Bounding H² instead of H: six Majorana fermions with five couplings

The γᵢ are Hermitian, with γᵢγⱼ + γⱼγᵢ = 2δᵢⱼ, and act on 8 states, of both fermion parities. A string is a Hermitian product such as iγ₁γ₂, and squares to 1. Enclose the lowest eigenvalue E₀ of
  (a) H = −iγ₁γ₃ − 4iγ₃γ₄ + γ₁γ₂γ₃γ₅ + 3γ₁γ₂γ₄γ₅ − 3γ₂γ₄γ₅γ₆
  (b) H = −iγ₁γ₃ − iγ₃γ₄ + γ₁γ₂γ₃γ₅ − γ₁γ₂γ₄γ₅ − γ₂γ₄γ₅γ₆
  (c) H = 2iγ₁γ₃ − iγ₃γ₄ − γ₁γ₂γ₃γ₅ + γ₁γ₂γ₄γ₅ + 3γ₂γ₄γ₅γ₆
  (d) H = 2iγ₁γ₃ − 2iγ₃γ₄ − γ₁γ₂γ₃γ₅ + 2γ₁γ₂γ₄γ₅ − 2γ₂γ₄γ₅γ₆

Bounds are rounded outwards (lower ones down, upper ones up). Percentages come from the rounded numbers as printed.

(a) A sum Σ aP of mutually anticommuting strings squares to Σ a², so it is at least −√(Σ a²). Splitting the terms into such groups,
  −4iγ₃γ₄ + 3γ₁γ₂γ₄γ₅ − 3γ₂γ₄γ₅γ₆ ≥ −√(16 + 9 + 9) = −√34
  −iγ₁γ₃ + γ₁γ₂γ₃γ₅ ≥ −2 (term by term)
and E₀ ≥ −2 − √34 ≥ −7.8310.

In H², only commuting pairs leave cross terms:
  2(−iγ₁γ₃)(γ₁γ₂γ₃γ₅) = −2iγ₂γ₅
  2(−iγ₁γ₃)(−3γ₂γ₄γ₅γ₆) = −6iγ₁γ₂γ₃γ₄γ₅γ₆
  2(γ₁γ₂γ₃γ₅)(−3γ₂γ₄γ₅γ₆) = 6γ₁γ₃γ₄γ₆
So H² = 36 − 2iγ₂γ₅ − 6iγ₁γ₂γ₃γ₄γ₅γ₆ + 6γ₁γ₃γ₄γ₆.

Grouping again,
  −2iγ₂γ₅ + 6γ₁γ₃γ₄γ₆ − 6iγ₁γ₂γ₃γ₄γ₅γ₆ ≤ 14 (term by term)
Thus H² ≤ 50 and E₀ ≥ −5√2 ≥ −7.0711.

For an upper bound, start from the state with iγ₁γ₃ = 1, iγ₂γ₅ = iγ₄γ₆ = −1. With c = cos θ and s = sin θ, U = exp(iθG/2) has U†PU = cP + i·sPG if P anticommutes with G. Apply U in turn for
  G = iγ₁γ₄, c₁ = 4/5, s₁ = −3/5
  G = iγ₃γ₄, c₂ = 15/17, s₂ = 8/17
Only products of the fixed strings have nonzero means in the starting state, so ⟨iγ₁γ₃⟩ = ⟨γ₂γ₄γ₅γ₆⟩ = c₁c₂ = 12/17, ⟨iγ₃γ₄⟩ = −s₁ = 3/5, ⟨γ₁γ₂γ₃γ₅⟩ = −c₁c₂ = −12/17, ⟨γ₁γ₂γ₄γ₅⟩ = −c₁s₂ = −32/85. This gives ⟨H⟩ = −12/17 − 4·(3/5) − 12/17 + 3·(−32/85) − 3·(12/17) = −120/17 ≤ −7.0588.

Hence −7.0711 ≤ E₀ ≤ −7.0588, a gap of 0.17% of the trial energy's depth below the spectrum's mean (at 0). Numerically (uncertified) E₀ ≈ −7.07107, so the upper bound has all of the slack, but for rounding.

(b) Grouping the terms,
  −iγ₃γ₄ + γ₁γ₂γ₃γ₅ − γ₁γ₂γ₄γ₅ ≥ −√(1 + 1 + 1) = −√3
  −iγ₁γ₃ − γ₂γ₄γ₅γ₆ ≥ −2 (term by term)
and E₀ ≥ −2 − √3 ≥ −3.7321.

The cross terms are
  2(−iγ₁γ₃)(γ₁γ₂γ₃γ₅) = −2iγ₂γ₅
  2(−iγ₁γ₃)(−γ₂γ₄γ₅γ₆) = −2iγ₁γ₂γ₃γ₄γ₅γ₆
  2(γ₁γ₂γ₃γ₅)(−γ₂γ₄γ₅γ₆) = 2γ₁γ₃γ₄γ₆
So H² = 5 − 2iγ₂γ₅ − 2iγ₁γ₂γ₃γ₄γ₅γ₆ + 2γ₁γ₃γ₄γ₆.

Grouping again,
  −2iγ₂γ₅ + 2γ₁γ₃γ₄γ₆ − 2iγ₁γ₂γ₃γ₄γ₅γ₆ ≤ 6 (term by term)
Thus H² ≤ 11 and E₀ ≥ −√11 ≥ −3.3167.

For an upper bound, start from the state with iγ₁γ₃ = 1, iγ₂γ₅ = iγ₄γ₆ = −1. Apply U in turn for
  G = iγ₁γ₆, c₁ = 24/25, s₁ = 7/25
  G = γ₁γ₂γ₄γ₅, c₂ = 24/25, s₂ = 7/25
Then ⟨iγ₁γ₃⟩ = ⟨γ₂γ₄γ₅γ₆⟩ = c₁c₂ = 576/625, ⟨iγ₃γ₄⟩ = c₁s₂ = 168/625, ⟨γ₁γ₂γ₃γ₅⟩ = −c₁c₂ = −576/625, ⟨γ₁γ₂γ₄γ₅⟩ = s₁ = 7/25. This gives ⟨H⟩ = −576/625 − 168/625 − 576/625 − 7/25 − 576/625 = −3.3136.

Hence −3.3167 ≤ E₀ ≤ −3.3136, a gap of 0.094% of the trial energy's depth below the spectrum's mean (at 0). Numerically E₀ ≈ −3.31662, so the upper bound has all of the slack, but for rounding.

(c) Grouping the terms,
  −iγ₃γ₄ + γ₁γ₂γ₄γ₅ + 3γ₂γ₄γ₅γ₆ ≥ −√(1 + 1 + 9) = −√11
  2iγ₁γ₃ − γ₁γ₂γ₃γ₅ ≥ −3 (term by term)
and E₀ ≥ −3 − √11 ≥ −6.3167.

The cross terms are
  2(2iγ₁γ₃)(−γ₁γ₂γ₃γ₅) = −4iγ₂γ₅
  2(2iγ₁γ₃)(3γ₂γ₄γ₅γ₆) = −12iγ₁γ₂γ₃γ₄γ₅γ₆
  2(−γ₁γ₂γ₃γ₅)(3γ₂γ₄γ₅γ₆) = 6γ₁γ₃γ₄γ₆
So H² = 16 − 4iγ₂γ₅ − 12iγ₁γ₂γ₃γ₄γ₅γ₆ + 6γ₁γ₃γ₄γ₆.

Grouping again,
  −4iγ₂γ₅ + 6γ₁γ₃γ₄γ₆ − 12iγ₁γ₂γ₃γ₄γ₅γ₆ ≤ 22 (term by term)
Thus H² ≤ 38 and E₀ ≥ −√38 ≥ −6.1645.

For an upper bound, start from the state with iγ₁γ₃ = iγ₂γ₅ = −1, iγ₄γ₆ = 1. Apply U in turn for
  G = iγ₁γ₆, c₁ = 40/41, s₁ = 9/41
  G = iγ₁γ₄, c₂ = 40/41, s₂ = 9/41
Then ⟨iγ₁γ₃⟩ = ⟨γ₂γ₄γ₅γ₆⟩ = −c₁c₂ = −1600/1681, ⟨iγ₃γ₄⟩ = c₁s₂ = 360/1681, ⟨γ₁γ₂γ₃γ₅⟩ = c₁c₂ = 1600/1681, ⟨γ₁γ₂γ₄γ₅⟩ = −s₁ = −9/41. This gives ⟨H⟩ = 2·(−1600/1681) − 360/1681 − 1600/1681 − 9/41 + 3·(−1600/1681) ≤ −6.1445.

Hence −6.1645 ≤ E₀ ≤ −6.1445, a gap of 0.33% of the trial energy's depth below the spectrum's mean (at 0). Numerically E₀ ≈ −6.1644, so the upper bound has all of the slack, but for rounding.

(d) Grouping the terms,
  −2iγ₃γ₄ + 2γ₁γ₂γ₄γ₅ − 2γ₂γ₄γ₅γ₆ ≥ −√(4 + 4 + 4) = −2√3
  2iγ₁γ₃ − γ₁γ₂γ₃γ₅ ≥ −3 (term by term)
and E₀ ≥ −3 − 2√3 ≥ −6.4642.

The cross terms are
  2(2iγ₁γ₃)(−γ₁γ₂γ₃γ₅) = −4iγ₂γ₅
  2(2iγ₁γ₃)(−2γ₂γ₄γ₅γ₆) = 8iγ₁γ₂γ₃γ₄γ₅γ₆
  2(−γ₁γ₂γ₃γ₅)(−2γ₂γ₄γ₅γ₆) = −4γ₁γ₃γ₄γ₆
So H² = 17 − 4iγ₂γ₅ + 8iγ₁γ₂γ₃γ₄γ₅γ₆ − 4γ₁γ₃γ₄γ₆.

Grouping again,
  −4iγ₂γ₅ − 4γ₁γ₃γ₄γ₆ + 8iγ₁γ₂γ₃γ₄γ₅γ₆ ≤ 16 (term by term)
Thus H² ≤ 33 and E₀ ≥ −√33 ≥ −5.7446.

For an upper bound, start from the state with iγ₁γ₃ = iγ₂γ₅ = iγ₄γ₆ = −1. Apply U in turn for
  G = iγ₁γ₆, c₁ = 12/13, s₁ = −5/13
  G = γ₁γ₂γ₄γ₅, c₂ = 12/13, s₂ = −5/13
Then ⟨iγ₁γ₃⟩ = −c₁c₂ = −144/169, ⟨iγ₃γ₄⟩ = −c₁s₂ = 60/169, ⟨γ₁γ₂γ₃γ₅⟩ = ⟨γ₂γ₄γ₅γ₆⟩ = c₁c₂ = 144/169, ⟨γ₁γ₂γ₄γ₅⟩ = s₁ = −5/13. This gives ⟨H⟩ = 2·(−144/169) − 2·(60/169) − 144/169 + 2·(−5/13) − 2·(144/169) = −970/169 ≤ −5.7396.

Hence −5.7446 ≤ E₀ ≤ −5.7396, a gap of 0.087% of the trial energy's depth below the spectrum's mean (at 0). Numerically E₀ ≈ −5.74456, so the upper bound has all of the slack, but for rounding.